A particle in a polyiamond of 34 triangles

·· ·· ▲A ·· ▲B ·· ▲C ▼D ▲E ··
·· ·· ▼F ▲G ▼H ▲I ▼J ▲K ·· ··
▲L ▼M ▲N ▼O ▲P ▼Q ▲R ▼S ▲T ▼U
▼V ▲W ▼X ▲Y ▼Z ▲a ▼b ·· ▼c ▲d
·· ▼e ·· ▼f ·· ▼g ·· ·· ·· ▼h

These equilateral triangles of side 1 are joined along their common edges. Bound the lowest eigenvalue λ₁ of the continuum −∇² with hard walls. Which corners limit the accuracy?

Bounds are rounded outwards (lower ones down, upper ones up), and the tabulated levels μ are rounded down. Gaps come from the printed bounds.

The area is 17√3/2, so Faber–Krahn gives λ₁ ≥ 1.234. Along the three lattice directions, chord lengths ℓ are at most (5, 5, 4) in P; (5, 4, 4) in O and Z; (5, 5, 3) in Q. Each chord costs at least π²/ℓ², |∇ψ|² is 2/3 of the three squared derivatives' sum, and no triangle, listed or not, has a smaller Σ1/ℓ² than the first, so λ₁ ≥ (2π²/3)(1/25 + 1/25 + 1/16) ≥ 0.9376.

Crouzeix–Raviart functions are linear on each triangle and match only at edge midpoints. Their lowest level μ obeys μu = 16u − 4s, where s sums u over the other edges of an edge's two triangles. By Collatz–Wielandt, the largest s/u for any positive u on the 38 inner edges bounds μ from below:

edge | u | s | s/u ≤
AF | 12 | 43 | 3.584
BH | 37 | 63 + 68 = 131 | 3.541
CD | 9 | 29 + 3 = 32 | 3.556
CJ | 29 | 9 + 60 + 34 = 103 | 3.552
DE | 3 | 9 | 3.000
FG | 43 | 12 + 63 + 77 = 152 | 3.535
GH | 63 | 37 + 43 + 77 + 68 = 225 | 3.572
GO | 77 | 43 + 63 + 77 + 94 = 277 | 3.598
HI | 68 | 37 + 63 + 60 + 84 = 244 | 3.589
IJ | 60 | 29 + 68 + 84 + 34 = 215 | 3.584
IQ | 84 | 68 + 60 + 96 + 78 = 302 | 3.596
JK | 34 | 29 + 60 + 33 = 122 | 3.589
KS | 33 | 34 + 53 + 32 = 119 | 3.607
LM | 15 | 10 + 43 = 53 | 3.534
LV | 10 | 15 + 20 = 35 | 3.500
MN | 43 | 15 + 77 + 62 = 154 | 3.582
NO | 77 | 77 + 43 + 62 + 94 = 276 | 3.585
NX | 62 | 43 + 77 + 44 + 58 = 222 | 3.581
OP | 94 | 77 + 77 + 96 + 89 = 339 | 3.607
PQ | 96 | 84 + 94 + 89 + 78 = 345 | 3.594
PZ | 89 | 94 + 96 + 68 + 62 = 320 | 3.596
QR | 78 | 84 + 96 + 53 + 47 = 280 | 3.590
RS | 53 | 33 + 78 + 47 + 32 = 190 | 3.585
Rb | 47 | 78 + 53 + 38 = 169 | 3.596
ST | 32 | 33 + 53 + 13 + 14 = 113 | 3.532
TU | 13 | 32 + 14 = 46 | 3.539
Tc | 14 | 32 + 13 + 5 = 50 | 3.572
VW | 20 | 10 + 44 + 18 = 72 | 3.600
WX | 44 | 62 + 20 + 18 + 58 = 158 | 3.591
We | 18 | 20 + 44 = 64 | 3.556
XY | 58 | 62 + 44 + 68 + 35 = 209 | 3.604
YZ | 68 | 89 + 58 + 35 + 62 = 244 | 3.589
Yf | 35 | 58 + 68 = 126 | 3.600
Za | 62 | 89 + 68 + 38 + 28 = 223 | 3.597
ab | 38 | 47 + 62 + 28 = 137 | 3.606
ag | 28 | 62 + 38 = 100 | 3.572
cd | 5 | 14 + 2 = 16 | 3.200
dh | 2 | 5 | 2.500

So μ ≥ 16 − 4×339/94 = 74/47, from OP. Liu's bound 1/λ₁ ≤ 1/μ + (0.1893h)² allows for what such functions miss on triangles of side h. With h = 1 it gives λ₁ ≥ 1.490. From above, take a continuous piecewise linear ψ with these values on the lattice with h = 1/2, where dots lie on the wall:

             ·       ·       ·   ·   ·
           ·   ·   ·   ·   ·   1   0   ·
         ·   1   ·   4   ·   3   ·   ·   ·
           ·   4   9  11  10   6   ·
     ·   ·   ·  12  17  17  13   6   ·   ·   ·
   ·   3   6  12  18  20  16   9   3   1   ·
 ·   2   6  11  16  18  16  10   ·   1   ·
   ·   3   6   9  11  11   8   ·   ·   0   ·
     ·   2   ·   4   ·   4   ·       ·   0   ·
       ·   ·   ·   ·   ·   ·           ·   ·
         ·       ·       ·               ·

With Σψ² = 4134 and Σψψ′ = 10625 over neighbouring pairs, λ₁ ≤ 32(12402 − 10625)/(12402 + 10625) ≤ 2.470. On finer meshes, the same two methods give:

h | edges | μ | lower | upper | gap/upper | time
1/2 | 178 | 1.933 | 1.900 | 2.459 | 23% | 9 ms
1/4 | 764 | 2.0618 | 2.052 | 2.270 | 9.6% | 20 ms
1/8 | 3160 | 2.1166 | 2.114 | 2.202 | 4.0% | 40 ms
1/16 | 12848 | 2.1399 | 2.139 | 2.176 | 1.7% | 0.5 s (also bounding λ₂ to λ₅)

The finest mesh also proves λ₂ ≥ ρ = 4.18. For a normalized trial state u of energy Λ < ρ and a field σ with div σ = −Λu, let η² = ∫|σ − ∇u|². Lehmann–Goerisch gives 1/λ₁ ≤ 1/Λ + ρη²/(Λ²(ρ − Λ)).

degree | triangles | η² | lower | upper Λ | gap/upper | time
2 | 136 | 0.071 | 2.06 | 2.21 | 6.8% | 10 ms
4 | 136 | 0.019 | 2.130 | 2.1691 | 1.8% | 20 ms
2 | 332, graded | 0.0092 | 2.146 | 2.1655 | 0.90% | 20 ms
4 | 528, graded | 8.6×10⁻⁵ | 2.15738 | 2.157563 | 0.0085% | 60 ms

At a corner of angle θ, ψ grows as r to the power 180°/θ. With degree 4 and no grading, the small triangles that touch singular corners hold these shares of η²:

corner shared by | angle | exponent | share
FGMNO | 300° | 3/5 | 27.6%
YZafg | 300° | 3/5 | 20.6%
BCHIJ | 300° | 3/5 | 18.4%
WXYef | 300° | 3/5 | 11.0%
RSTbc | 300° | 3/5 | 10.2%
ABFGH | 300° | 3/5 | 9.2%
CDEJK | 300° | 3/5 | 2.0%
KSTU | 240° | 3/4 | 0.6%
the other seven together | – | – | 0.1%

The rest of the mesh holds 0.3%.